23 particles with the Coulomb repulsion 1/r in a periodic 3D cell

23 identical classical particles lie in a periodic cell of volume 23, which is the primitive cell of a bcc lattice. They and their images interact by v(r) = 1/r, in a uniform neutralizing background. Enclose e₀, the least value of the energy per particle e.

Bounds, including those on the frustration, are rounded outwards (lower ones down, upper ones up). Gaps come from the printed bounds.

The edges are 3.103, 3.103, 3.103, and the wave exp(2πik·x) with indices (n₁ n₂ n₃) has k² = q/6.419, where q = n₁² + n₂² + n₃² + n₁n₂ + n₁n₃ + n₂n₃. Take Ewald's split v = s + w with s = erfc(√π r)/r, and let a hat denote the Fourier transform. Then e = b + ½ Σ s(r) + ½ Σ m ŵ(k). The first sum is over a particle's partners and images, averaged over particles, and the second over k ≠ 0, with m = |Σ exp(2πik·x)|²/529. The constant is b = [−ŝ(0) − w(0)]/2 = −1.5. Both sums are nonnegative, and a particle's own images give 9.49×10⁻¹⁵, so e₀ ≥ −1.5000.

A Bravais lattice fits if its reciprocal basis has integer indices with determinant ±23. The best found are:
basis | q | first three r (partners) | ½ Σ s | ½ Σ m ŵ | e, at most
(1 0 2) (1 2 −3) (2 −3 0) | 7, 7, 7 | 1.019 (2), 1.045 (2), 1.088 (2) | 0.0305192 | 0.0340291 | −1.435451
(3 −1 −1) (1 0 2) (0 3 −2) | 6, 7, 7 | 0.96 (2), 1.01 (2), 1.088 (2) | 0.0368 | 0.0409 | −1.4223
(2 1 −2) (1 0 2) (2 −3 −1) | 5, 7, 9 | 0.918 (2), 1.042 (2), 1.09 (2) | 0.0420 | 0.0510 | −1.4070
(2 −2 −1) (1 0 2) (1 3 −2) | 5, 7, 9 | 0.892 (2), 0.998 (2), 1.214 (2) | 0.04600 | 0.05241 | −1.4015
The best of 304 numerical descents is lower by 0.000107. A particle's nearest partners average 8.26 at 0.99–1.19, 1.83 at 1.20–1.26, 0.17 at 1.27, 0.96 at 1.29–1.31 and 0.96 at 1.34–1.38, and its verified energy gives e₀ ≤ −1.435558.

Following Delsarte and Yudin, move a function g(x) = Σ g_k cos(2πk·x)/23 from the first sum to the second. Both stay nonnegative if g lies below s summed over images and g_k ≥ −ŵ(k), and the bound rises by [g₀ − g(0)]/2. Linear programs find g, and Taylor bounds on boxes prove the inequality. Gaps are relative to the 0.0644 between b and the upper bound. Unused waves have g_k = 0, so their ½ Σ m ŵ is dropped, which is listed for the best trial on the same scale. The relaxed (dual) optimum can give an unused wave an impossible m ≤ −0.002, and the first with k² < 5.5 is named.
q up to | waves | lower bound | gap | dropped | violated | seconds
2 | 18 | −1.4929 | 89% | 53% | m(2 0 −1) = −0.23 | 0.2
4 | 54 | −1.4791 | 68% | 53% | m(2 1 −1) = −0.14 | 0.2
7 | 134 | −1.4671 | 49% | 10% | m(3 1 −1) = −0.089 | 0.3
15 | 368 | −1.44518 | 15% | under 0.1% | m(4 0 0) = −0.12 | 0.6
23 | 674 | −1.44414 | 13% | under 0.1% | m(5 3 −4) = −0.014 | 1.4
31 | 1054 | −1.444132 | 13% | under 0.1% | m(5 3 −4) = −0.014 | 1.2
So −1.444132 ≤ e₀ ≤ −1.435558.

Some waves of the best certificate, with m averaged over those related by symmetry (uncertified; 0 means zero within the solvers' tolerance):
indices | number | q | k | ŵ | ŵ + g_k | m, relaxed | m, trial
(1 0 0) | 12 | 1 | 0.395 | 1.25 | 1.25 | 0 | 2×10⁻⁵
(1 1 −1) | 6 | 2 | 0.558 | 0.384 | 0.367 | 0 | 2×10⁻⁸
(2 0 −1) | 24 | 3 | 0.684 | 0.157 | 0.136 | 0 | 1×10⁻⁶
(2 0 0) | 12 | 4 | 0.789 | 0.0721 | 0.0501 | 0 | 2×10⁻⁵
(2 1 −1) | 24 | 5 | 0.883 | 0.0354 | 0.0182 | 0 | 0.00041
(3 −1 −1) | 8 | 6 | 0.967 | 0.0181 | 0.0033 | 0 | 0.00093
(3 0 −1) | 48 | 7 | 1.044 | 0.00949 | 0 | 0.068 | 0.12
(2 2 −2) | 6 | 8 | 1.116 | 0.00509 | 0 | 0.033 | 0.033
(3 0 0) | 12 | 9 | 1.184 | 0.00277 | 0 | 0.46 | 0.031
(3 1 −2) | 24 | 9 | 1.184 | 0.00277 | 0 | 0.17 | 0.092
(3 1 −1) | 24 | 10 | 1.248 | 0.00153 | 0 | 0.021 | 0.060
(4 −1 −1) | 24 | 11 | 1.309 | 0.000853 | 0.00012 | 0 | 0.082
(3 2 −2) | 24 | 13 | 1.423 | 0.000271 | 0.0018 | 0 | 0.066
Over all waves, and from unrounded values, the trial's ½ Σ (ŵ + g_k) m is 41% of the gap, with 16% from (3 2 −2), and its pairs' s − g is the rest.

The infinite bcc crystal has e = −1.4442308. This cell provably frustrates it, by between 9.8×10⁻⁵ and 0.0087 per particle.